Ground-state bootstrap of a soft mode with two components

On the whole of ℝ², with ħ = 1, H = ½(p_x² + p_y²) + V and
  V = −0.5(x² + y²) + 0.5(x² + y²)² − 0.25(x³ − 3xy²).
Bound the ground energy E₀ on both sides.

Bounds, including derived ones, are rounded outwards (lower ones down, upper ones up). Widths, growth factors and percentages come from the printed numbers, and keep two significant digits.

Expanded, V = 0.5x⁴ + x²y² + 0.5y⁴ − 0.25x³ + 0.75xy² − 0.5x² − 0.5y². The ground state is invariant under y → −y. The partial derivatives of V are
  V_x = 2x³ + 2xy² − 0.75x² + 0.75y² − x
  V_y = 2x²y + 2y³ + 1.5xy − y
Stationarity, ⟨[H, O]⟩ = 0, gives
  O = xp_x: ⟨p_x²⟩ = 2⟨x⁴⟩ + 2⟨x²y²⟩ − 0.75⟨x³⟩ + 0.75⟨xy²⟩ − ⟨x²⟩
  O = yp_y: ⟨p_y²⟩ = 2⟨x²y²⟩ + 2⟨y⁴⟩ + 1.5⟨xy²⟩ − ⟨y²⟩
  O = p_x: 2⟨x³⟩ + 2⟨xy²⟩ − 0.75⟨x²⟩ + 0.75⟨y²⟩ − ⟨x⟩ = 0
So E₀ = ⟨ε⟩, with ε = 1.5x⁴ + 3x²y² + 1.5y⁴ − 0.625x³ + 1.875xy² − x² − y².

Every state has ⟨O†O⟩ ≥ 0, and the ground state also has ⟨O†[H, O]⟩ ≥ 0, as O cannot lower its energy. For O = ∂_x + W, with a polynomial W, these are ⟨P⟩ ≥ 0 and ⟨N⟩ ≥ 0, where
  P = xV_x + W² − W_x, N = ½V_xx − 2WV_x + 0.5|∇W|², and likewise in the other variables.

From below:
  O = ∂_x + x − 0.3x² + 0.3y²: P₁ = 2.09x⁴ + 1.82x²y² + 0.09y⁴ − 1.35x³ + 1.35xy² + 0.6x − 1
  O = ∂_y + y + 0.5xy: P₂ = 2.25x²y² + 2y⁴ + 2.5xy² − 0.5x − 1
  ε − 0.5P₁ − 0.5P₂ = 0.455x⁴ + 0.965x²y² + 0.455y⁴ + 0.05x³ − 0.05xy² − x² − y² − 0.05x + 1
This equals 0.41 + Σ vᵀGv, where the positive pivots of G's Gaussian elimination show that it is a sum of squares:
  v = (y², x², x, 1), G = [0.455, 0.44, 0.015, −0.51; 0.44, 0.455, 0.025, −0.51; 0.015, 0.025, 0.02, −0.025; −0.51, −0.51, −0.025, 0.59], pivots ≈ 0.46, 0.030, 0.016, 0.0085
  v = (xy, y), G = [0.085, −0.04; −0.04, 0.02], pivots ≈ 0.085, 0.0012
Hence E₀ ≥ 0.41.

From above:
  O = ∂_x + 2.3x: N₃ = −9.2x⁴ − 9.2x²y² + 3.45x³ − 3.45xy² + 7.6x² + y² − 0.75x + 2.145
  O = ∂_y + 2.3y: N₄ = −9.2x²y² − 9.2y⁴ − 6.9xy² + x² + 7.6y² + 0.75x + 2.145
  −ε − 0.2N₃ − 0.2N₄ = 0.34x⁴ + 0.68x²y² + 0.34y⁴ − 0.065x³ + 0.195xy² − 0.72x² − 0.72y² − 0.858
This equals −1.34 + Σ vᵀGv:
  v = (y², x², x, 1), G = [0.34, 0.28, 0.0325, −0.379; 0.28, 0.34, −0.0325, −0.38; 0.0325, −0.0325, 0.04, 0; −0.379, −0.38, 0, 0.482], pivots ≈ 0.34, 0.11, 0.0048, 0.017
  v = (xy, y), G = [0.12, 0.065; 0.065, 0.038], pivots ≈ 0.12, 0.0028
Hence E₀ ≤ 1.34.

Give weight 1 to x and y and weight 2 to each momentum. Both conditions, for all O up to a total weight, and stationarity, for products of two such O, form a semidefinite program in the moments. Its least and greatest ⟨H⟩ bound E₀, and its duals are checked exactly. The width between the bounds is relative to the zero-point energy, E₀ − min V ≈ 1.06.

constraints | free moments | lower | upper | width | seconds
⟨V⟩ with position moments only | 8 | −0.2597 | none | — | 0.01
weight 2, without ⟨O†[H, O]⟩ ≥ 0 | 7 | 0.466 | none | — | 0.01
weight 2 (8 operators) | 9 | 0.466 | 1.244 | 0.73 | 0.03
weight 3 (16 operators) | 19 | 0.7954 | 0.889 | 0.088 | 0.04
weight 4 (30 operators) | 29 | 0.804987 | 0.8074 | 0.0023 | 0.1
weight 5 (50 operators) | 47 | 0.80504443 | 0.8050511 | 6.3×10⁻⁶ | 0.5
weight 6 (80 operators) | 64 | 0.80504462 | 0.80504468 | 5.7×10⁻⁸ | 1

Trial states give E₀ ≤ 0.825 (Hartree product) and E₀ ≤ 0.80504463 (44 oscillator states a variable). The bootstrap's upper bound passes the first at weight 4.

With constraints left out at weight 4, each bound's distance from the opposite end of the best interval, [0.80504462, 0.80504463], grows by the factor in brackets:

restriction | lower | upper
no product of two momenta | 0.80444 (×10) | 0.8079 (×1.2)
no O above weight 2 mixes variables | 0.788 (×300) | 0.885 (×34)
⟨O†O⟩ only without momenta | 0.601 (×3500) | 0.973 (×71)
⟨O†O⟩ only to weight 3 | 0.8000 (×88) | 0.848 (×18)
no O of weight 4 acts on x | 0.8010 (×70) | 0.859 (×23)

The same constraints bound other means. The further columns are uncertified.

mean of | certified at weight 4 | a loose optimum at weight 2, without ⟨O†[H, O]⟩ ≥ 0 | Hartree product state
x | [−0.0016, 0.0017] | 0 within 10⁻⁴ | −0.024
x² | [0.3907, 0.3939] | 0.53 | 0.38
y² | [0.3905, 0.3941] | 0.53 | 0.38
x²y² | [0.13790, 0.13887] | 0.14 | 0.15
x⁴ | [0.4142, 0.4162] | 0.43 | 0.39
p_x² | [0.6718, 0.6741] | 0.50 | 0.68

O = y − 0.15xy − 0.07x²y − 0.07y³ has zero mean, ⟨O[H, O]⟩ ≤ 0.4118 and ⟨O²⟩ ≥ 0.3283, so E₁ − E₀ ≤ 1.255 (diagonalization gives 1.239). The variance of y is at least 0.39, so the dipole sum rule makes its polarizability at least 4 × 0.39² ≥ 0.608. A Gaussian with variances 0.36 and 0.36 gives E₀ ≤ 0.8529, above the best upper bound by 4.5% of the zero-point energy.